A decomino in the magnetic field B = 2.5

· · · ■ ·
■ ■ ■ ■ ■
■ ■ ■ ■ ·

These unit squares have the origin at the picture's lower left corner. Bound the lowest eigenvalue λ₁ of the continuum (−i∇ − A)², with curl A = B and hard walls.

Bounds, including that on |A|, are rounded outwards (lower ones down, upper ones up). Percentages come from the printed bounds.

The flux is 2.5×10/2π = 3.98 quanta. Take A = B(0.1x − 0.7y + 0.6, 0.3x − 0.1y − 0.6).

hull corner | A/B | squared
(0, 2) | (−0.8, −0.8) | 1.28
(0, 0) | (0.6, −0.6) | 0.72
(4, 0) | (1, 0.6) | 1.36
(5, 1) | (0.4, 0.8) | 0.8
(5, 2) | (−0.3, 0.7) | 0.58
(4, 3) | (−1.1, 0.3) | 1.3
(3, 3) | (−1.2, 0) | 1.44

So |A| ≤ 1.2B, and by the triangle inequality no √λₙ moves faster than 1.2 per unit of B. If the bound so carried for level n exceeds Ritz value n − 1, Lehmann–Goerisch restores tight lower bounds below n. Each step thus spends at least one level. At B = 0, where Lehmann–Goerisch starts the chain from Liu's bound on a higher level, 2.9960 ≤ λ₁ ≤ 2.9962. Each row carries one bound to the next field, checks it against the Ritz value below it, and encloses λ₁ there.

at the old B | new B | carried bound | Ritz | λ₁
λ₃₅ ≥ 53.18 | 0.02 | (√53.18 − 0.024)² ≥ 52.83 | λ₃₄ ≤ 52.02 | 2.996 to 2.997
λ₃₀ ≥ 46.43 | 0.04 | (√46.43 − 0.024)² ≥ 46.10 | λ₂₉ ≤ 45.43 | 2.996 to 2.997
λ₂₈ ≥ 44.26 | 0.06 | (√44.26 − 0.024)² ≥ 43.94 | λ₂₇ ≤ 42.95 | 2.996 to 2.997
λ₂₄ ≥ 40.28 | 0.08 | (√40.28 − 0.024)² ≥ 39.97 | λ₂₃ ≤ 39.50 | 2.996 to 2.997
λ₂₃ ≥ 38.74 | 0.1 | (√38.74 − 0.024)² ≥ 38.44 | λ₂₂ ≤ 37.86 | 2.997 to 2.998
λ₂₂ ≥ 37.38 | 0.22 | (√37.38 − 0.144)² ≥ 35.63 | λ₂₁ ≤ 34.89 | 3.001 to 3.002
λ₂₀ ≥ 33.91 | 0.3 | (√33.91 − 0.096)² ≥ 32.80 | λ₁₉ ≤ 32.20 | 3.005 to 3.006
λ₁₉ ≥ 31.92 | 0.4 | (√31.92 − 0.12)² ≥ 30.57 | λ₁₈ ≤ 30.19 | 3.012 to 3.013
λ₁₈ ≥ 29.95 | 0.46 | (√29.95 − 0.072)² ≥ 29.16 | λ₁₇ ≤ 28.66 | 3.018 to 3.019
λ₁₇ ≥ 28.49 | 0.58 | (√28.49 − 0.144)² ≥ 26.97 | λ₁₆ ≤ 26.63 | 3.031 to 3.032
λ₁₆ ≥ 26.45 | 0.66 | (√26.45 − 0.096)² ≥ 25.47 | λ₁₅ ≤ 25.27 | 3.041 to 3.043
λ₁₅ ≥ 25.05 | 0.72 | (√25.05 − 0.072)² ≥ 24.33 | λ₁₄ ≤ 23.93 | 3.050 to 3.051
λ₁₄ ≥ 23.81 | 0.78 | (√23.81 − 0.072)² ≥ 23.11 | λ₁₃ ≤ 22.75 | 3.060 to 3.061
λ₁₂ ≥ 22.46 | 0.96 | (√22.46 − 0.216)² ≥ 20.45 | λ₁₁ ≤ 20.33 | 3.092 to 3.093
λ₁₁ ≥ 20.28 | 1.24 | (√20.28 − 0.336)² ≥ 17.36 | λ₁₀ ≤ 17.21 | 3.157 to 3.158
λ₁₀ ≥ 17.16 | 1.28 | (√17.16 − 0.048)² ≥ 16.76 | λ₉ ≤ 16.52 | 3.167 to 3.168
λ₉ ≥ 16.50 | 1.44 | (√16.50 − 0.192)² ≥ 14.97 | λ₈ ≤ 14.74 | 3.212 to 3.213
λ₈ ≥ 14.67 | 1.54 | (√14.67 − 0.12)² ≥ 13.76 | λ₇ ≤ 13.64 | 3.243 to 3.244
λ₇ ≥ 13.53 | 1.7 | (√13.53 − 0.192)² ≥ 12.15 | λ₆ ≤ 12.06 | 3.296 to 3.297
λ₆ ≥ 11.99 | 1.76 | (√11.99 − 0.072)² ≥ 11.49 | λ₅ ≤ 11.36 | 3.317 to 3.318
λ₅ ≥ 11.33 | 2.02 | (√11.33 − 0.312)² ≥ 9.326 | λ₄ ≤ 9.216 | 3.417 to 3.418
λ₄ ≥ 9.140 | 2.36 | (√9.140 − 0.408)² ≥ 6.839 | λ₃ ≤ 6.762 | 3.566 to 3.567
λ₃ ≥ 6.706 | 2.5 | (√6.706 − 0.168)² ≥ 5.864 | λ₂ ≤ 4.827 | 3.63410 to 3.63437

After 23 steps with 1331 quintic functions (11 s), 3.63410 ≤ λ₁ ≤ 3.63437, a width of 0.042% of the magnetic shift, which is about 3.63437 − 2.9960 = 0.63837. Also 4.825 ≤ λ₂ ≤ 4.827. The Landau bound λ₁ ≥ B reaches 69% of λ₁, and the diamagnetic bound, which is the field-free 2.9960, reaches 82%. Uncertified, the field-free state has the position covariance C ≈ [0.595, 0.028; 0.028, 0.139], so its shift B² det C/tr C ≈ 0.698 in the best linear gauge is 1.09 times the true one.